Raising a lower bound with T1 and T2 operators, a few at a time: 8 electrons in 7 orbitals of selenoformaldehyde with its C–H3 and C–H4 bonds stretched to 1.55 Å

Selenoformaldehyde (CH₂Se, SMILES C=[Se]), with its C–H3 and C–H4 bonds stretched from 1.08 to 1.55 Å. It lies in the yz plane. Bond lengths in Å: C–Se 1.74. We keep 8 electrons in 7 localized RHF/def2-SVP orbitals, and freeze the other 34. Filled in the mean field: 1 = σ(C–H3), 2 = σ(C–H4), 3 = πx(C–Se), 4 = py(Se). Empty: 5 = πx*(C–Se), 6 = σ*(C–H3), 7 = σ*(C–H4).

Let a_p and b_p remove an up and a down electron from orbital p, and E_pq = a_p†a_q + b_p†b_q. Then H = Σ h_pq E_pq + ½ Σ (pq|rs) (E_pq E_rs − δ_qr E_ps) is defined by these rounded integrals, with h_pq = h_qp and (pq|rs) = (qp|rs) = (rs|pq). Any others are set to zero. That can drop small repulsion integrals. With that and the rounding, this H is only a model of the active space. Energies are in millihartree.
h11 = −2800, h22 = −2800, h33 = −2569, h44 = −2290, h55 = −2562, h66 = −2351, h77 = −2351, h12 = −130, h14 = 101, h16 = −376, h17 = 4, h24 = −101, h26 = 4, h27 = −376, h35 = −305, h46 = 69, h47 = −69, h67 = 36
(11|11) = 564, (11|22) = 337, (11|33) = 292, (11|44) = 221, (11|55) = 359, (11|66) = 537, (11|77) = 338, (22|22) = 564, (22|33) = 292, (22|44) = 221, (22|55) = 359, (22|66) = 338, (22|77) = 537, (33|33) = 380, (33|44) = 333, (33|55) = 381, (33|66) = 292, (33|77) = 292, (44|44) = 415, (44|55) = 307, (44|66) = 225, (44|77) = 225, (55|55) = 437, (55|66) = 359, (55|77) = 359, (66|66) = 554, (66|77) = 342, (77|77) = 554
(12|12) = 16, (15|15) = 24, (16|16) = 156, (17|17) = 19, (25|25) = 24, (26|26) = 19, (27|27) = 156, (34|34) = 16, (35|35) = 115, (56|56) = 17, (57|57) = 17, (67|67) = 19
(11|12) = 20, (11|16) = 17, (11|17) = −16, (11|26) = 35, (11|27) = 90, (11|35) = 106, (11|46) = −41, (11|47) = 19, (22|12) = 20, (22|16) = 90, (22|17) = 35, (22|26) = −16, (22|27) = 17, (22|35) = 106, (22|46) = −19, (22|47) = 41, (33|14) = −14, (33|16) = 66, (33|24) = 14, (33|27) = 66, (33|67) = −22, (44|16) = 33, (44|27) = 33, (44|35) = −54, (44|46) = 26, (44|47) = −26, (44|67) = −21, (55|12) = 21, (55|14) = −14, (55|16) = 101, (55|24) = 14, (55|27) = 101, (55|35) = 71, (55|67) = −20, (66|12) = 13, (66|17) = −18, (66|26) = 30, (66|27) = 95, (66|35) = 103, (66|46) = −44, (66|47) = 19, (77|12) = 13, (77|16) = 95, (77|17) = 30, (77|26) = −18, (77|35) = 103, (77|46) = −19, (77|47) = 44
(12|16) = 22, (12|27) = 22, (12|35) = 13, (13|15) = 15, (13|56) = 12, (14|16) = −19, (15|25) = 14, (15|56) = 19, (16|27) = 43, (16|35) = 45, (16|67) = −17, (17|67) = 13, (23|25) = 15, (23|57) = 12, (24|27) = 19, (25|57) = 19, (26|67) = 13, (27|35) = 45, (27|67) = −17, (35|46) = −24, (35|47) = 24

E₀ is the lowest energy of this finite-basis H for 8 electrons with total spin 0. ⟨H⟩ is linear in the moments γ_pq = ⟨E_pq⟩ and Γ(pq|rs) = ⟨E_pq E_rs⟩ − δ_qr γ_ps, the spin-free one- and two-electron reduced density matrices (RDMs). As H is real, we can take the state to be real, with γ_pq = γ_qp and Γ(pq|rs) = Γ(rs|pq) = Γ(qp|sr). Minimizing ⟨H⟩ over all values of the moments that meet a chosen set of necessary conditions is a semidefinite program, and gives a lower bound (the variational 2-RDM method, or bootstrap).

Our operators are the excitations E_pq, the triplet excitations M_pq = √6 b_p†a_q, the singlet pairs S_pq = b_q a_p + b_p a_q, the triplet pairs T_pq = √6 a_q a_p, the hole pairs S† and T†, and c_p = √2 a_p and c†. The square roots only clear fractions. Averaging a state over all directions of its spin leaves γ and Γ unchanged, so we always do so, for trial states too. Then γ and Γ determine the averages of our operators' products, through ⟨a_p†a_q⟩ = γ_pq/2, ⟨a_p†b_r†b_s a_q⟩ = [2Γ(pq|rs) + Γ(ps|rq)]/6 and ⟨a_p†a_r†a_s a_q⟩ = [Γ(pq|rs) − Γ(ps|rq)]/6, and the same with a and b exchanged.

The N-representability conditions that we impose are:
- Sum rules, two for the number of electrons and one for the total spin: Σ γ_pp = 8, Σ_r Γ(pq|rr) = 7γ_pq and Σ_r Γ(pr|rq) = −2γ_pq.
- The square O†O has ⟨O†O⟩ ≥ 0 for every real combination O of the operators in a chosen basis, so that their moment matrix ⟨A†B⟩ is positive semidefinite. It has a block for each type of operator, and the constant 1 counts as type E. Complete blocks give the P (S, T), Q (S†, T†) and G (E, M) conditions.

For a cubic operator O, the three-body terms cancel in the anticommutator {O†, O} = O†O + OO†, which we take as its square. So ⟨{O†, O}⟩ ≥ 0 is one more condition on the same moments (Erdahl). Cubic operators in the basis get blocks of their own, with entries ⟨{A†, B}⟩. The blocks Ec and Ma hold the products E_pq c_r (spin 1/2) and M_pq a_r (spin 3/2), and if complete they give the T2 condition. Sc and Ta hold S_pq c_r (spin 1/2) and T_pq a_r (spin 3/2), and give T1. Not all are independent, as S_pq c_r + S_qr c_p + S_rp c_q = 0. As in the T2′ condition, block Ec can also take linear operators L′ and L″, through ⟨(O + L′)†(O + L′) + (O + L″)(O + L″)†⟩ ≥ 0. We still write this as ⟨{O†, O}⟩, counting L′ and L″ among O's terms and marking them, as in c1′ and c1″.

This H is small enough to diagonalize, so we do that first. To make a trial state, we take the main kets of the exact lowest state, and optimize and round their amplitudes. This trial state, which we don't normalize, gives an upper bound. In its kets, pq creates the singlet pair a_p†b_q† + a_q†b_p†, and pp creates a_p†b_p†.
ψ = 500|11 22 33 44⟩ − 121|11 22 44 55⟩ − 83|11 33 44 77⟩ − 83|22 33 44 66⟩ + 60|11 22 35 44⟩ − 39|11 26 33 44⟩ − 39|17 22 33 44⟩ − 22|11 27 35 44⟩ + 22|11 44 55 77⟩ − 22|16 22 35 44⟩ + 22|22 44 55 66⟩ + 16|11 22 33 46⟩ − 16|11 22 33 47⟩ − 16|11 27 33 44⟩ − 16|16 22 33 44⟩ + 14|33 44 66 77⟩ − 13|16 27 33 44⟩ + 9|11 22 35 46⟩ − 9|11 22 35 47⟩ − 9|11 25 37 44⟩ + 9|11 26 44 55⟩ − 9|15 22 36 44⟩ + 9|17 22 44 55⟩ − 8|11 24 33 77⟩ − 8|11 33 44 55⟩ − 8|11 35 44 77⟩ + 8|14 22 33 66⟩ − 8|22 33 44 55⟩ − 8|22 35 44 66⟩ + 6|12 33 44 55⟩ − 5|11 26 35 44⟩ + 5|11 27 44 55⟩ − 5|12 33 44 66⟩ − 5|12 33 44 77⟩ + 5|16 22 44 55⟩ + 5|16 35 44 77⟩ − 5|17 22 35 44⟩ + 5|27 35 44 66⟩ − 4|11 22 46 55⟩ + 4|11 22 47 55⟩ + 4|16 27 44 55⟩ + 4|16 33 44 77⟩ + 4|27 33 44 66⟩ − 4|44 55 66 77⟩ + 3|11 22 33 55⟩ − 3|11 27 33 46⟩ + 3|16 22 33 47⟩ + 2|11 33 44 67⟩ − 2|11 33 46 77⟩ + 2|17 33 44 66⟩ + 2|22 33 44 67⟩ + 2|22 33 47 66⟩ + 2|26 33 44 77⟩ − |11 27 35 46⟩ + |11 35 44 67⟩ − |11 35 46 77⟩ + |15 36 44 77⟩ + |16 22 35 47⟩ − |16 44 55 77⟩ − |17 26 33 44⟩ + |22 35 44 67⟩ + |22 35 47 66⟩ + |25 37 44 66⟩ − |27 44 55 66⟩
Its energy is U ≈ −12394.603, and its correlation energy, counted from the determinant of its most occupied natural orbitals, is 102. The orbitals hold 1.93, 1.93, 1.85, 1.99, 0.15, 0.08 and 0.08 electrons, each rounded separately. By the gap we mean U minus the lower bound, and by a gain or loss a rise or fall of the lower bound. We also use E₀ to judge our progress and decide when to stop.

We start with every linear and quadratic operator in the basis. The bound is then −12406.21.

At each step we look for single operators or small groups that would rule out the current minimizer, and shortlist them, mainly by cheap estimates that use ψ. We try each candidate by solving again, and keep the one that raises the bound most per operator. Those that we show or work through are picked afterwards: the winner, and a sample that favours large gains and violations. Choices are made before rounding, and ties or very near ties are broken arbitrarily. Gains, losses and computed bounds follow from the rounded gaps, so a very small gain or loss shows as zero. Moments, matrix entries, weights and other diagnostics are each rounded from unrounded values, so they can disagree in the last digits, or show as zero when small. Numbers are computed in floating point unless they are called proved. Proved bounds are rounded outwards, and the windows between them come from the printed numbers, as do percentages. By the minimizer we mean the optimal moments, taken near their analytic centre if they aren't unique.

Step 1. The gap is 11.61. We try 22 candidates, and show 7.
The off-diagonal moments that lower the minimizer's energy most, relative to ψ, are Γ(16|16) = −0.332 (−0.312 in ψ; coefficient 156 in ⟨H⟩, counting every term with this moment), Γ(27|27) = −0.332 (−0.312 in ψ; coefficient 156 in ⟨H⟩) and Γ(35|46) = 0.12 (0.06 in ψ; coefficient −48 in ⟨H⟩).
Gains from some candidates: M31a6, M31a7, M32a6 and M32a7 → 0.10; M31a6, M31a7 and M32a7 → 0.02; S12c6, S12c7, S22c7 and S33c6 → 0.00; S15c6, S15c7, S25c6 and S25c7 → 0.07; S66c1, S67c1, S67c2 and S77c2 → 0.05; S66c2, S67c1 and S77c2 → 0.00; T15a6, T15a7, T25a6 and T25a7 → 0.16.
A larger group can help where its members can't. So when progress is slow, we may also add many of a block's operators at once, and repeatedly drop those that the certificate needs least. Of the groups along the way that are small enough for one step (never over 14) and keep over 15% of the gain that the pruning starts with, we take the one that gains most per operator. Blocks that are hardly violated or lack fewer than four operators are left out. A dash means that the operators added gain too little to be worth pruning, or that pruning left no such group. In blocks Ec, Ma and Sc the pruning starts from only 64 of the missing operators.
block | lowest eigenvalue if complete | missing operators | gain from all | group left by pruning | its gain | per operator
Ec | −0.10 | 357 | 10.46 | E12c1, E15c5, E16c6, E21c2, E25c5, E27c7, E33c1, E33c2, E44c1, E44c2, E44c7, c1′, c2′, c6″ | 0.42 | 0.030
Ma | −0.079 | 147 | 7.15 | – | – | –
Sc | −0.089 | 147 | 6.94 | S11c2, S11c6, S12c6, S17c2, S33c1, S55c1, S55c2, S55c6, S56c3, S57c3, S66c1, S67c1, S67c2, S77c2 | 0.74 | 0.053
Ta | −0.028 | 35 | 0.69 | T12a4, T12a6, T12a7, T14a6, T14a7, T16a7, T24a6, T24a7, T26a7, T46a7 | 0.33 | 0.033
We keep S11c2, S11c6, S12c6, S17c2, S33c1, S55c1, S55c2, S55c6, S56c3, S57c3, S66c1, S67c1, S67c2 and S77c2.
Along the way we also measured S11c2, S11c6, S12c6, S17c2, S33c1, S55c1, S55c6, S56c3, S57c3, S66c1, S67c1, S67c2 and S77c2 together, which would have gained 0.70. That is more per operator than our choice, but we passed them over for gaining too little in all.

The dual solution is a certificate: it writes ⟨H⟩ as the bound plus nonnegative terms, such as weighted squares. A term's slack is its value in ψ, so the slacks add up to the gap and show where the bound, or ψ, falls short. In a tight certificate, an operator's square can therefore have a large weight only if the operator nearly annihilates ψ. A certificate's split into squares isn't unique, so squares that we quote in different places can come from different splits.

Step 2. The gap is 10.87. We try 50 candidates, and show 4.
Slack in each block or other part of the certificate, leaving out any that rounds to zero: E 5.3, M 1.4, S 1.0, S† 1.5, T† 0.9, Sc 0.8.
Terms with most slack, taking at most one from each block: the square of E35 + 0.65 E22 + 0.65 E11 − 2.87 + … with weight 127 has 1.2; the square of S22† + 0.81 S12† + 0.66 S11† − 0.49 S44† + … with weight 24 has 0.8.
Gains from some candidates: S15c3 and S25c3 → 0.39; S25c3 and S55c7 → 0.37; S55c7 → 0.17; T15a6, T25a6 and T25a7 → 0.07.
We again add many operators at once and prune them. In blocks Ec, Ma and Sc the pruning starts from only 64 of the missing operators.
block | lowest eigenvalue if complete | missing operators | gain from all | group left by pruning | its gain | per operator
Ec | −0.084 | 357 | 9.72 | E11c2, E16c6, E21c2, E25c5, E27c7, E33c1, E33c2, E35c7, E44c1, E44c2, E44c7, c1′, c2′, c6″ | 0.21 | 0.015
Ma | −0.073 | 147 | 6.41 | – | – | –
Sc | −0.081 | 133 | 6.20 | S22c7, S26c1, S33c2, S55c7, S66c2, S66c7, S77c1, S77c6 | 1.55 | 0.19
Ta | −0.038 | 35 | 0.83 | T12a4, T12a6, T12a7, T14a6, T14a7, T16a7, T24a6, T24a7, T26a7, T46a7 | 0.44 | 0.044
We keep S22c7, S26c1, S33c2, S55c7, S66c2, S66c7, S77c1 and S77c6.

If a square averages to −v at the minimizer, forcing it up to zero should raise the bound by about kv²/2, where k is its stiffness. A new operator often gains more than that, since it allows other squares too. One extra solve gives the stiffness of every square: 1/k = gᵀ(∇²Φ)⁻¹g, where g is the gradient of that average with respect to the independent moments, and Φ = −μ Σ log det is the interior-point solver's barrier, summed over the blocks and scalar inequalities, at the central path's point with μ = gap/200.

Step 3. The gap is 9.32. We try 41 candidates, and show 10.
(a) The minimizer has γ55 = 0.18 (0.15 in ψ). For A = T25a7, B = T15a6 and C = T25a6,
⟨{A†, A}⟩ = 6 − 3γ22 − 3γ55 − 3γ77 + Γ(22|55) + Γ(22|77) − Γ(25|52) − Γ(27|72) + Γ(55|77) − Γ(57|75) = 0.038
⟨{A†, B}⟩ = Γ(12|67) − Γ(17|62) = −0.034, ⟨{B†, B}⟩ = 6 − 3γ11 − 3γ55 − 3γ66 + Γ(11|55) + Γ(11|66) − Γ(15|51) − Γ(16|61) + Γ(55|66) − Γ(56|65) = 0.039
⟨{A†, C}⟩ = −3γ67 + Γ(22|67) − Γ(26|72) + Γ(55|67) − Γ(56|75) = −0.060, ⟨{B†, C}⟩ = −3γ12 + Γ(12|55) + Γ(12|66) − Γ(15|52) − Γ(16|62) = −0.012, ⟨{C†, C}⟩ = 6 − 3γ22 − 3γ55 − 3γ66 + Γ(22|55) + Γ(22|66) − Γ(25|52) − Γ(26|62) + Γ(55|66) − Γ(56|65) = 0.19
So O = A + 0.8B + 0.3C has ⟨{O†, O}⟩ = −0.016, against 0.017 in ψ.
Adding T15a6, T25a6 and T25a7 would give the enlarged matrix the lowest eigenvalue −0.010, whose eigenvector's square has stiffness 980, which suggests a gain of 0.05. They gain 0.10, though none of them helps alone.
(b) The minimizer has γ55 = 0.18 (0.15 in ψ) and Γ(25|57) = −0.012 (0.003 in ψ; coefficient 38 in ⟨H⟩). For A = S57c3, B = S25c3, C = S77c2 and D = S55c7,
⟨{A†, A}⟩ = 4 − 2γ33 − 2γ55 − 2γ77 + Γ(33|55) + Γ(33|77) + 2Γ(55|77) + 2Γ(57|75) = 0.0716
⟨{A†, B}⟩ = −2γ27 + 2Γ(25|57) + Γ(27|33) + 2Γ(27|55) = −0.0567, ⟨{B†, B}⟩ = 4 − 2γ22 − 2γ33 − 2γ55 + Γ(22|33) + 2Γ(22|55) + 2Γ(25|52) + Γ(33|55) = 0.0647
⟨{A†, C}⟩ = 2Γ(23|75) = −0.0092, ⟨{B†, C}⟩ = −2Γ(37|57) = −0.015, ⟨{C†, C}⟩ = 8 − 4γ22 − 8γ77 + 4Γ(22|77) + 4Γ(77|77) = 0.063
⟨{A†, D}⟩ = 2γ35 − 2Γ(35|55) + 2Γ(37|75) = 0.443, ⟨{B†, D}⟩ = 2Γ(25|37) = −0.053, ⟨{C†, D}⟩ = −4Γ(25|75) = −0.03, ⟨{D†, D}⟩ = 8 − 8γ55 − 4γ77 + 4Γ(55|55) + 4Γ(55|77) = 6.86
So O = A + 0.8B + 0.3C − 0.06D has ⟨{O†, O}⟩ = −0.0071, against 0.021 in ψ.
Adding S25c3 would give eigenvalue −0.019 and stiffness 510, so we expect 0.09. It gains 0.26.
Gains from other candidates: S11c4 → 0.19; S14c6 → 0.06; S15c3 → 0.24; S22c1 → 0.08; S24c1 → 0.13; S27c4 → 0.08; S46c1 → 0.13; S47c6 → 0.08.
We keep S25c3, which takes three electrons from σ(C–H4), πx(C–Se) and πx*(C–Se). To see why S25c3 and S33c2 go together, note that S25c3|11 22 35 44⟩ = −0.5 S33c2|11 22 33 44⟩. These kets have amplitudes 60 and 500 in ψ, so they cancel in S25c3 + 0.06 S33c2. Its square averages to 0.0077 in ψ, against 0.035 for S25c3 alone. The new certificate has S25c3 in the square of S57c3 + 0.96 S67c1 + 0.61 S26c1 + 0.47 S25c3 + …, with weight 12.

Step 4. The gap is 9.06. We try 45 candidates, and show 11.
(a) The minimizer has γ55 = 0.18 (0.15 in ψ) and Γ(15|56) = −0.011 (0.003 in ψ; coefficient 38 in ⟨H⟩). For A = S56c3, B = S15c3, C = S25c3 and D = S55c6,
⟨{A†, A}⟩ = 4 − 2γ33 − 2γ55 − 2γ66 + Γ(33|55) + Γ(33|66) + 2Γ(55|66) + 2Γ(56|65) = 0.0719
⟨{A†, B}⟩ = −2γ16 + 2Γ(15|56) + Γ(16|33) + 2Γ(16|55) = −0.0538, ⟨{B†, B}⟩ = 4 − 2γ11 − 2γ33 − 2γ55 + Γ(11|33) + 2Γ(11|55) + 2Γ(15|51) + Γ(33|55) = 0.057
⟨{A†, C}⟩ = −2γ26 + 2Γ(25|56) + Γ(26|33) + 2Γ(26|55) = −0.004, ⟨{B†, C}⟩ = −2γ12 + Γ(12|33) + 2Γ(12|55) + 2Γ(15|52) = −0.018, ⟨{C†, C}⟩ = 4 − 2γ22 − 2γ33 − 2γ55 + Γ(22|33) + 2Γ(22|55) + 2Γ(25|52) + Γ(33|55) = 0.059
⟨{A†, D}⟩ = 2γ35 − 2Γ(35|55) + 2Γ(36|65) = 0.445, ⟨{B†, D}⟩ = 2Γ(15|36) = −0.038, ⟨{C†, D}⟩ = 2Γ(25|36) = 0.01, ⟨{D†, D}⟩ = 8 − 8γ55 − 4γ66 + 4Γ(55|55) + 4Γ(55|66) = 6.86
So O = A + 0.9B + 0.3C − 0.06D has ⟨{O†, O}⟩ = −0.011, against 0.022 in ψ.
Adding S15c3 would give eigenvalue −0.020 and stiffness 450, so we expect 0.09. It gains 0.22.
(b) The minimizer has γ66 = 0.090 (0.077 in ψ) and Γ(46|66) = 0.009 (0.001 in ψ; coefficient −88 in ⟨H⟩). For A = S66c1, B = S46c1 and C = S66c7,
⟨{A†, A}⟩ = 8 − 4γ11 − 8γ66 + 4Γ(11|66) + 4Γ(66|66) = 0.0608
⟨{A†, B}⟩ = −4γ46 + 2Γ(11|46) + 4Γ(46|66) = 0.0364, ⟨{B†, B}⟩ = 4 − 2γ11 − 2γ44 − 2γ66 + Γ(11|44) + Γ(11|66) + 2Γ(44|66) + 2Γ(46|64) = 0.057
⟨{A†, C}⟩ = −4γ17 + 4Γ(17|66) = 0.565, ⟨{B†, C}⟩ = 2Γ(17|46) = 0.012, ⟨{C†, C}⟩ = 8 − 8γ66 − 4γ77 + 4Γ(66|66) + 4Γ(66|77) = 7.27
So O = A − 0.6B − 0.08C has ⟨{O†, O}⟩ = −0.0051, against 0.020 in ψ.
Adding S46c1 would give eigenvalue −0.018 and stiffness 510, so we expect 0.08. It gains 0.11.
Gains from other candidates: S11c4 → 0.18; S14c6 → 0.04; S24c1 → 0.12; S47c1 → 0.05; S66c4 → 0.07; T12a6, T12a7 and T24a7 → 0.03; T14a6 and T24a7 → 0.04; T15a6, T25a6 and T25a7 → 0.12; T35a6 and T35a7 → 0.02.
We keep S15c3, which takes three electrons from σ(C–H3), πx(C–Se) and πx*(C–Se). Note that S15c3|11 22 35 44⟩ = −0.5 S33c1|11 22 33 44⟩. These kets have amplitudes 60 and 500 in ψ, so they cancel in S15c3 + 0.06 S33c1. Its square averages to 0.0077 in ψ, against 0.035 for S15c3 alone. The new certificate has S15c3 in the square of S56c3 + 0.84 S67c2 + 0.78 S77c2 + 0.58 S15c3 + …, with weight 10.

Step 5. The gap is 8.84. We try 48 candidates, and show 9.
The minimizer has Γ(11|44) = 3.79 (3.84 in ψ) and γ66 = 0.088 (0.077 in ψ). For A = T14a6 and B = T12a4,
⟨{A†, A}⟩ = 6 − 3γ11 − 3γ44 − 3γ66 + Γ(11|44) + Γ(11|66) − Γ(14|41) − Γ(16|61) + Γ(44|66) − Γ(46|64) = 0.03191
⟨{A†, B}⟩ = 3γ26 − Γ(11|26) + Γ(12|61) + Γ(24|46) − Γ(26|44) = 0.4225, ⟨{B†, B}⟩ = 6 − 3γ11 − 3γ22 − 3γ44 + Γ(11|22) + Γ(11|44) − Γ(12|21) − Γ(14|41) + Γ(22|44) − Γ(24|42) = 5.48
So O = A − 0.08B has ⟨{O†, O}⟩ = −0.00062, against 0.0029 in ψ.
Adding T12a4 and T14a6 would give eigenvalue −0.00068 and stiffness 1100, so we expect less than 0.01. They gain 0.00.
Other candidates:
add | lowest eigenvector of the enlarged matrix | eigenvalue −v | eigenvector's square in ψ | k | kv²/2 | gain
S11c4 | 0.7 S11c6 + 0.4 S66c1 − 0.3 S56c3 − 0.04 S11c4 + … | −0.0082 | 0.0094 | 2400 | 0.08 | 0.18
S16c4 | 0.6 S66c1 + 0.4 S11c6 + 0.4 S16c4 + 0.3 S17c2 + … | −0.010 | 0.013 | 1700 | 0.09 | 0.12
S22c4 | 0.6 S22c7 + 0.4 S77c2 − 0.4 S26c1 + 0.03 S22c4 + … | −0.0049 | 0.012 | 3600 | 0.04 | 0.12
S26c7 | 0.7 S26c7 + 0.4 S57c3 − 0.3 S12c6 + 0.2 S26c1 + … | −0.0078 | 0.011 | 880 | 0.03 | 0.05
S35c1 | 0.4 S12c6 + 0.4 S15c3 + 0.4 S35c1 − 0.3 S26c1 + … | −0.0079 | 0.017 | 1800 | 0.06 | 0.13
S46c1 | 0.7 S66c1 − 0.5 S46c1 + 0.3 S11c6 − 0.2 S55c1 + … | −0.016 | 0.016 | 580 | 0.07 | 0.12
S47c2 | 0.7 S77c2 + 0.5 S47c2 − 0.3 S26c1 − 0.2 S17c2 + … | −0.015 | 0.015 | 540 | 0.06 | 0.10
T14a6, T14a7, T24a7 | 0.8 T14a6 + 0.6 T24a7 − 0.2 T14a7 | −0.0087 | 0.0062 | 2300 | 0.09 | 0.18
We keep S11c4, which takes three electrons from σ(C–H3) and py(Se).

Step 6. The gap is 8.66. We try 48 candidates, and show 8.
Off the diagonal, the energy is lowered most by Γ(22|35) = 0.311 (0.328 in ψ; coefficient 212 in ⟨H⟩), Γ(11|35) = 0.312 (0.328 in ψ; coefficient 212 in ⟨H⟩), Γ(35|46) = 0.12 (0.06 in ψ; coefficient −48 in ⟨H⟩) and Γ(35|47) = −0.12 (−0.06 in ψ; coefficient 48 in ⟨H⟩).
The minimizer has γ66 = 0.088 (0.077 in ψ) and γ77 = 0.086 (0.077 in ψ). For A = T16a7 and B = T26a7,
⟨{A†, A}⟩ = 6 − 3γ11 − 3γ66 − 3γ77 + Γ(11|66) + Γ(11|77) − Γ(16|61) − Γ(17|71) + Γ(66|77) − Γ(67|76) = 0.0097
⟨{A†, B}⟩ = −3γ12 + Γ(12|66) + Γ(12|77) − Γ(16|62) − Γ(17|72) = −0.0129, ⟨{B†, B}⟩ = 6 − 3γ22 − 3γ66 − 3γ77 + Γ(22|66) + Γ(22|77) − Γ(26|62) − Γ(27|72) + Γ(66|77) − Γ(67|76) = 0.0118
So O = A + 0.9B has ⟨{O†, O}⟩ = −0.0040, against 0.010 in ψ.
Adding T16a7 and T26a7 would give eigenvalue −0.0022 and stiffness 560, so we expect less than 0.01. They gain 0.00.
Other candidates:
add | eigenvector | −v | in ψ | k | kv²/2 | gain
M41a6, M42a7, M61a6 | 0.7 M41a6 + 0.6 M42a7 + 0.4 M61a6 | −0.0052 | 0.011 | 950 | 0.01 | 0.02
S14c6 | 0.5 S14c6 + 0.5 S66c1 + 0.4 S77c2 − 0.3 S17c2 + … | −0.016 | 0.019 | 710 | 0.09 | 0.13
S26c4 | 0.5 S26c1 + 0.4 S67c1 + 0.4 S66c1 + 0.2 S26c4 + … | −0.0030 | 0.012 | 4400 | 0.02 | 0.06
S27c6 | 0.6 S27c6 − 0.4 S57c3 + 0.4 S67c2 + 0.3 S12c6 + … | −0.0057 | 0.011 | 1700 | 0.03 | 0.05
S46c1 | 0.7 S66c1 − 0.5 S46c1 + 0.3 S11c6 − 0.2 S55c1 + … | −0.022 | 0.019 | 480 | 0.12 | 0.21
S47c2 | 0.7 S77c2 + 0.5 S47c2 − 0.3 S26c1 − 0.2 S17c2 + … | −0.017 | 0.015 | 540 | 0.08 | 0.12
T15a6, T25a6, T25a7 | 0.8 T25a7 + 0.6 T15a6 + 0.3 T25a6 | −0.010 | 0.013 | 1100 | 0.06 | 0.12
We keep S46c1, which takes three electrons from σ(C–H3), py(Se) and σ*(C–H3). Since S46c1 takes an electron from the nearly empty σ*(C–H3), and its adjoint puts an electron into the nearly full py(Se), both nearly annihilate ψ, and its square averages to only 0.045 there. The new certificate has S46c1 in the square of S66c1 + 0.91 S11c6 + 0.49 S77c2 − 0.42 S46c1 + …, with weight 10, and its cross terms with S46c1 supply 35 of the coefficient 138 of γ46 in ⟨H⟩.

Step 7. The gap is 8.45. We try 48 candidates, and show 7.
Gains from some candidates: M11a3, M22a3 and M33a5 → 0.01; S22c4 → 0.13; S22c6 → 0.05; S24c7 → 0.08; S26c4 → 0.11; S47c2 → 0.08; T15a6, T15a7 and T25a7 → 0.13.
We again add many operators at once and prune them. In blocks Ec, Ma and Sc the pruning starts from only 64 of the missing operators.
block | lowest eigenvalue if complete | missing operators | gain from all | group left by pruning | its gain | per operator
Ec | −0.062 | 357 | 7.30 | – | – | –
Ma | −0.052 | 147 | 4.17 | M11a6, M12a7, M14a6, M16a7, M21a6, M22a7, M24a7, M26a7, M51a5, M52a5, M55a6, M55a7, M61a4, M72a4 | 0.57 | 0.041
Sc | −0.062 | 121 | 3.78 | S22c1, S22c4, S33c4, S55c4, S66c4, S77c4 | 0.53 | 0.088
Ta | −0.037 | 35 | 0.90 | T12a4, T12a6, T12a7, T14a6, T14a7, T16a7, T24a6, T24a7, T26a7, T46a7 | 0.49 | 0.049
We keep S22c4, which takes three electrons from σ(C–H4) and py(Se).

Step 8. The gap is 8.32. We try 47 candidates, and show 9.
The minimizer has γ66 = 0.087 (0.077 in ψ) and γ77 = 0.086 (0.077 in ψ). For A = T16a7 and B = T26a7,
⟨{A†, A}⟩ = 6 − 3γ11 − 3γ66 − 3γ77 + Γ(11|66) + Γ(11|77) − Γ(16|61) − Γ(17|71) + Γ(66|77) − Γ(67|76) = 0.0082
⟨{A†, B}⟩ = −3γ12 + Γ(12|66) + Γ(12|77) − Γ(16|62) − Γ(17|72) = −0.0109, ⟨{B†, B}⟩ = 6 − 3γ22 − 3γ66 − 3γ77 + Γ(22|66) + Γ(22|77) − Γ(26|62) − Γ(27|72) + Γ(66|77) − Γ(67|76) = 0.0102
So O = A + 0.9B has ⟨{O†, O}⟩ = −0.0032, against 0.010 in ψ.
Adding T16a7 and T26a7 would give eigenvalue −0.0017 and stiffness 560, so we expect less than 0.01. They gain 0.00.
Other candidates:
add | eigenvector | −v | in ψ | k | kv²/2 | gain
M11a3, M22a3, M33a5 | 0.9 M33a5 + 0.4 M22a3 + 0.4 M11a3 | −0.0055 | 0.014 | 680 | 0.01 | 0.01
S14c6 | 0.7 S17c2 − 0.4 S14c6 − 0.4 S77c2 + 0.3 S26c1 + … | −0.0053 | 0.010 | 1700 | 0.02 | 0.06
S22c1 | 0.7 S22c7 + 0.3 S77c2 + 0.3 S26c1 + 0.1 S22c1 + … | −0.010 | 0.012 | 1800 | 0.09 | 0.16
S24c7 | 0.5 S24c7 − 0.5 S77c2 − 0.3 S67c1 + 0.3 S17c2 + … | −0.013 | 0.013 | 850 | 0.07 | 0.14
S47c1 | 0.6 S17c2 − 0.4 S66c1 − 0.3 S22c7 + 0.2 S47c1 + … | −0.0050 | 0.015 | 1400 | 0.02 | 0.04
S47c2 | 0.7 S77c2 + 0.5 S47c2 − 0.3 S26c1 − 0.3 S17c2 + … | −0.014 | 0.014 | 740 | 0.07 | 0.12
S66c4 | 0.8 S66c1 − 0.3 S66c4 − 0.3 S67c2 − 0.2 S77c2 + … | −0.0054 | 0.0086 | 1200 | 0.02 | 0.05
T15a6, T25a6, T25a7 | 0.8 T25a7 + 0.6 T15a6 + 0.3 T25a6 | −0.012 | 0.015 | 930 | 0.07 | 0.12
We keep S22c1, which takes three electrons from σ(C–H3) and σ(C–H4). Note that S22c7|17 22 33 44⟩ = S22c1|11 22 33 44⟩. These kets have amplitudes −39 and 500 in ψ, so they cancel in S22c7 + 0.078 S22c1. Its square averages to 0.015 in ψ, against 0.058 for S22c7 alone.

Step 9. The gap is 8.16. We try 48 candidates, and show 8.
add | eigenvector | −v | in ψ | k | kv²/2 | gain
S12c7 | 0.6 S17c2 − 0.5 S12c7 − 0.3 S26c1 + 0.2 S56c3 + … | −0.0055 | 0.027 | 1300 | 0.02 | 0.06
S24c7 | 0.5 S24c7 − 0.4 S77c2 + 0.4 S26c1 − 0.3 S67c1 + … | −0.014 | 0.015 | 800 | 0.08 | 0.15
S26c7 | 0.8 S26c7 + 0.4 S26c1 − 0.3 S12c6 − 0.2 S67c1 + … | −0.0074 | 0.010 | 830 | 0.02 | 0.04
S35c1 | 0.5 S26c1 − 0.4 S12c6 − 0.4 S15c3 − 0.3 S35c1 + … | −0.0067 | 0.017 | 1300 | 0.03 | 0.10
S35c2 | 0.5 S25c3 + 0.5 S57c3 − 0.5 S17c2 + 0.3 S35c2 + … | −0.0034 | 0.011 | 3000 | 0.02 | 0.06
S47c2 | 0.7 S77c2 + 0.5 S47c2 + 0.4 S22c7 − 0.3 S17c2 + … | −0.014 | 0.012 | 710 | 0.07 | 0.13
S67c4 | 0.5 S66c1 + 0.4 S56c3 + 0.4 S67c1 − 0.3 S67c4 + … | −0.0040 | 0.011 | 2300 | 0.02 | 0.05
T15a6, T25a6, T25a7 | 0.8 T25a7 + 0.6 T15a6 + 0.3 T25a6 | −0.011 | 0.014 | 1000 | 0.06 | 0.12
We keep S24c7, which takes three electrons from σ(C–H4), py(Se) and σ*(C–H4). Since S24c7 takes an electron from the nearly empty σ*(C–H4), and its adjoint puts an electron into the nearly full py(Se), both nearly annihilate ψ, and its square averages to only 0.037 there. The new certificate has S24c7 in the square of S26c1 − 0.84 S77c2 + 0.64 S24c7 − 0.57 S12c6 + …, with weight 9.1, and its cross terms with S24c7 supply 19 of the coefficient 82 of Γ(22|47) in ⟨H⟩.

Step 10. The gap is 8.01. We try 48 candidates, and show 8.
Terms with most slack: the square of E35 + 0.66 E11 + 0.63 E22 − 2.83 + … with weight 119 has 1.1; the square of S77c2 − 0.96 S57c3 − 0.8 S26c1 + 0.78 S22c7 + … with weight 11 has 0.6; the square of T34† + 0.86 T45† + 0.28 T13† − 0.28 T23† + … with weight 35 has 0.32.
add | eigenvector | −v | in ψ | k | kv²/2 | gain
M11a3, M22a3, M33a5 | 0.9 M33a5 + 0.4 M22a3 + 0.4 M11a3 | −0.0090 | 0.015 | 700 | 0.03 | 0.04
S13c5 | 0.4 S26c1 − 0.4 S12c6 + 0.4 S13c5 − 0.3 S56c3 + … | −0.0084 | 0.019 | 1000 | 0.04 | 0.12
S17c6 | 0.9 S17c6 − 0.3 S67c1 − 0.2 S67c2 − 0.2 S66c1 + … | −0.0088 | 0.0060 | 740 | 0.03 | 0.07
S23c7, S25c7, S45c7 | 0.9 S25c7 + 0.4 S45c7 + 0.3 S23c7 | −0.0077 | 0.021 | 470 | 0.01 | 0.02
S27c4 | 0.6 S77c2 + 0.5 S22c7 − 0.4 S27c4 − 0.3 S24c7 + … | −0.0074 | 0.0085 | 2200 | 0.06 | 0.08
S35c2 | 0.6 S25c3 + 0.4 S57c3 − 0.4 S17c2 + 0.3 S35c2 + … | −0.0035 | 0.0089 | 2500 | 0.02 | 0.08
S47c2 | 0.7 S77c2 + 0.5 S22c7 + 0.4 S47c2 + 0.2 S25c3 + … | −0.0082 | 0.010 | 1600 | 0.05 | 0.08
T35a6, T35a7 | 0.7 T35a6 + 0.7 T35a7 | −0.015 | 0.0016 | 300 | 0.03 | 0.04
We keep S13c5, which takes three electrons from σ(C–H3), πx(C–Se) and πx*(C–Se). The new certificate has S13c5 in the square of S77c2 − 0.62 S26c1 + 0.58 S12c6 − 0.41 S13c5 + …, with weight 11.

At step 3 we also tried adding many operators at once and pruning them, but got no better small group. With 30 operators added, the bound is −12402.49 and the gap is 7.89. We stop here, after trying one more step and undoing it, because its best candidate, T15a6, T15a7, T25a6 and T25a7, would gain 0.37, which is only 0.093 per operator. Adding many operators at once and pruning them gives no better small group.

To judge what completing one block would gain, we can add up kv²/2 over the negative eigenvectors that it would have at the last minimizer:
block | lowest eigenvalue | Σ kv²/2 | gain
Ma | −0.051 | 6.3 | 3.66
Sc | −0.068 | 2.2 | 3.22
Ta | −0.035 | 0.73 | 0.82
Completing every cubic block would leave a gap of 1.132.

To see which of the first 9 choices still matter, we take each out of the final basis in turn:
operators | gain when added | loss if removed now
S11c2, S11c6, S12c6, S17c2, S33c1, S55c1, S55c2, S55c6, S56c3, S57c3, S66c1, S67c1, S67c2, S77c2 | 0.74 | 3.65
S22c7, S26c1, S33c2, S55c7, S66c2, S66c7, S77c1, S77c6 | 1.55 | 1.95
S25c3 | 0.26 | 0.20
S15c3 | 0.22 | 0.14
S11c4 | 0.18 | 0.25
S46c1 | 0.21 | 0.20
S22c4 | 0.13 | 0.25
S22c1 | 0.16 | 0.14
S24c7 | 0.15 | 0.17

The sum-of-squares certificate for the conditions that we chose, rounded to rational numbers and verified in exact arithmetic, proves E₀ ≥ −12402.49. These are some of its main squares:
weight | operator | slack
120 | E35 + 0.6 E77 + 0.58 E22 − 2.52 + … | 1.0
19 | S66c1 + 0.82 S11c6 + 0.46 S22c7 + 0.36 S26c1 + … | 0.3
17 | S77c2 + 0.64 S22c7 − 0.54 S26c1 + 0.47 S12c6 + … | 0.5
16 | S67c1 + 0.7 S57c3 + 0.61 S67c2 + 0.28 S25c3 + … | 0.3
13 | S56c3 + 0.4 S67c2 + 0.36 S15c3 + 0.36 S55c1 + … | 0.2
11 | S17c2 + 0.64 S26c1 + 0.4 S11c6 + 0.38 S24c7 + … | 0.2
The sum E22 + E77 counts the electrons in σ(C–H4) and σ*(C–H4) together, and that number fluctuates much less than its parts: its variance is 0.027 in ψ, against 0.12 for E77 alone.

With the trial state, we have proved −12402.49 ≤ E₀ ≤ −12394.60, a window of 7.89, or 7.7% of ψ's correlation energy. Our earlier diagonalization gave E₀ ≈ −12395.21, so the lower bound is off by 7.28 and the upper by 0.61.